13 spin-polarized electrons on Haldane's sphere at 2l = 35 with Coulomb repulsion

N = 13 spin-polarized electrons share the 36 orbitals of one Landau level on a sphere, a finite shell with l = 35/2. That is one flux quantum below the value 2l = 3 N − 3 of Laughlin's ν = 1/3 state. With n_m the number of pairs of angular momentum 2l − m (m odd), and Haldane's pseudopotentials V_m as coefficients,
H = 0.4581 n₁ + 0.2905 n₃ + 0.2322 n₅ + 0.2007 n₇ + 0.1805 n₉ + 0.1664 n₁₁ + 0.1559 n₁₃ + 0.1479 n₁₅ + 0.1416 n₁₇ + 0.1366 n₁₉ + 0.1326 n₂₁ + 0.1294 n₂₃ + 0.1268 n₂₅ + 0.1248 n₂₇ + 0.1232 n₂₉ + 0.1222 n₃₁ + 0.1215 n₃₃ + 0.1212 n₃₅.
These are the rounded values for 1/r (in units of e²/εℓ) in the n = 0 Landau level, with r the chord in magnetic lengths ℓ and radius √(35/2). There is no neutralizing background. Bound the ground-state energy E.

Bounds are rounded outwards (lower ones down, upper ones up), and the certificate's constant down. Gaps come from the printed numbers.

The 18 numbers n_m ≥ 0 sum to 78. Spread evenly over the pair states they give 16.335, the mean energy of all 2.3×10⁹ states. The occupations 100000011111100000000000111110000001 of the L_z orbitals give E ≤ 15.156. An unrestricted determinant (0.6 s) gives E ≤ 14.930. Gaps to the best upper bound are given as shares of the 1.405 gained below that mean.

Minimizing ⟨H⟩ over mean n_m, under conditions that every state obeys, bounds E from below. The rank-k density multipole has the square G_k = 13 + 2 Σ R_k(m) n_m ≥ 0, where the 6j symbol in R_k(m) = 36(−1)^m{35/2 35/2 35−m; 35/2 35/2 k} makes it a polynomial in x = (35 − m)(36 − m)/647.5 − 1: R₁ = x, R₂ = (3885 x² + 6 x − 1295)/2584.
With G₁ alone, the minimum 12.922 has n₁₁ ≈ 72.64 and n₁₃ ≈ 5.36, where R₁ ≈ −0.073, −0.219 and G₁ = 0. Dually, with rounded multipliers, every V_m ≥ 0.1716 + 0.0723 R₁, and Σ R_k n_m ≥ −6.5, so E ≥ 78·0.1716 − 6.5·0.0723 ≥ 12.914.
With G₁ and G₂ alone, the minimum 13.833 has n₇ ≈ 43.04, n₉ ≈ 16.17 and n₃₅ ≈ 18.79, where R₂ ≈ −0.404, −0.490, 1.000 and G₁ = G₂ = 0. Dually, again with rounded multipliers, every V_m ≥ 0.1886 + 0.1015 R₁ + 0.0341 R₂, so E ≥ 78·0.1886 − 6.5·0.1356 ≥ 13.829.
With G₁, …, G₃ alone, the minimum 14.293 has n₅ ≈ 33.98, n₇ ≈ 7.33, n₁₉ ≈ 16.65 and n₂₁ ≈ 20.03, where R₃ ≈ −0.450, −0.345, 0.385, 0.246 and G₁ = G₂ = G₃ = 0.
With G₁, …, G₄ alone, the minimum 14.430 has n₃ ≈ 5.16, n₅ ≈ 29.62, n₁₅ ≈ 12.72, n₁₇ ≈ 23.24 and n₃₅ ≈ 7.25, where R₄ ≈ −0.434, −0.194, −0.015, −0.240, 1.000 and G₁ = G₂ = G₃ = G₄ = 0.
Each row gives the bound, and the multipole that its minimum violates most, both from unrounded n_m.
conditions | E ≥ | gap | worst multipole | time
G_k, k ≤ 1 | 12.922 | 143% | G₂ = −63 | <1 ms
G_k, k ≤ 2 | 13.833 | 78% | G₃ = −58 | <1 ms
G_k, k ≤ 3 | 14.293 | 45% | G₄ = −28 | <1 ms
G_k, k ≤ 4 | 14.430 | 36% | G₁₇ = −25 | 1 ms
G_k, k ≤ 5 | 14.444 | 35% | G₈ = −16 | 2 ms
G_k, k ≤ 6 | 14.444 | 35% | G₈ = −16 | 2 ms
G_k, k ≤ 8 | 14.445 | 35% | G₁₅ = −18 | 3 ms
G_k, k ≤ 10 | 14.446 | 34% | G₁₉ = −11 | 4 ms
G_k, k ≤ 12 | 14.446 | 34% | G₁₉ = −11 | 5 ms
G_k, k ≤ 16 | 14.446 | 34% | G₁₇ = −11 | 8 ms
G_k, k ≤ 20 | 14.450 | 34% | all ≥ 0 | 10 ms
Onsager's choice, subtracting the potential's own multipole expansion, gives 11.904 (gap 215%).

A rounded certificate for the full linear program subtracts
0.0739 G₁ + 0.0448 G₂ + 0.0223 G₃ + 0.0082 G₄ + 0.0017 G₅ + 0.0001 G₈ + 0.0004 G₁₅ + 0.0007 G₁₆ + 0.0009 G₁₇ + 0.0008 G₁₈ + 0.0003 G₁₉
from H, leaving the constant −2.00330 and pair energies ≥ 0.21083. So E ≥ 78·0.21083 − 2.00330 ≥ 14.441. The best trial state's excess of 0.489 over that sits, by unrounded values, in n₁ (34%), G₂ (19%), G₃ (17%), G₁ (11%) and G₄ (9%), with the other 10% in smaller terms. The unrounded certificate, which isn't printed, proves the stronger 14.450.

For cubic O, O†O + OO† has no three-body part, so it constrains the n_m too. Its positivity for O = a†a†a† (T1: 48 blocks up to 6×6, 0.1 s) gives 14.454 (gap 34%). Adding O = a†a†a (T2: 52 blocks up to 18×18, 0.4 s) gives 14.546 (gap 27%). In all, 14.546 ≤ E ≤ 14.930, with the lower bound from the run with T2, whose own certificate isn't printed.

The mean n_m for m ≤ 19 at each optimum, and the structure factor from all the unrounded n_m (uncertified):
m | x | spread evenly | linear program | + T1, T2 | best trial
1 | 0.84 | 8.54 | 0 | 0.00 | 2.52
3 | 0.63 | 8.05 | 6.77 | 12.59 | 9.76
5 | 0.44 | 7.55 | 25.21 | 11.51 | 11.21
7 | 0.25 | 7.06 | 2.55 | 6.72 | 7.12
9 | 0.08 | 6.56 | 0 | 4.39 | 4.60
11 | −0.07 | 6.07 | 0 | 4.81 | 4.89
13 | −0.22 | 5.57 | 3.51 | 6.09 | 6.13
15 | −0.35 | 5.08 | 17.27 | 6.64 | 6.69
17 | −0.47 | 4.58 | 8.08 | 6.12 | 6.10
19 | −0.58 | 4.09 | 4.63 | 4.86 | 4.78
G_k/13 for k = 1, …, 12, linear program: 0, 0, 0, 0, 0, 3.88, 1.51, 0, 0.26, 1.13, 0.76, 1.46.
+ T1, T2: 0.00, 0.02, 0.08, 0.22, 0.64, 1.93, 1.46, 1.20, 1.06, 0.94, 0.82, 0.70.
Best trial: 0.05, 0.16, 0.29, 0.43, 0.63, 1.72, 1.14, 0.89, 0.86, 0.88, 0.83, 0.78.

Adding ⟨H⟩ ≤ 14.93 and extremizing each quantity proves that every ground state has ⟨n₁⟩ ≤ 4.47, 1.78 ≤ ⟨n₃⟩ ≤ 18.52, 2.98 ≤ ⟨G₆⟩ ≤ 38.76 and G₁ ≤ 4.86. As L(L + 1) = 323.75 G₁, its angular momentum is L ≤ 77/2, out of a possible 299/2.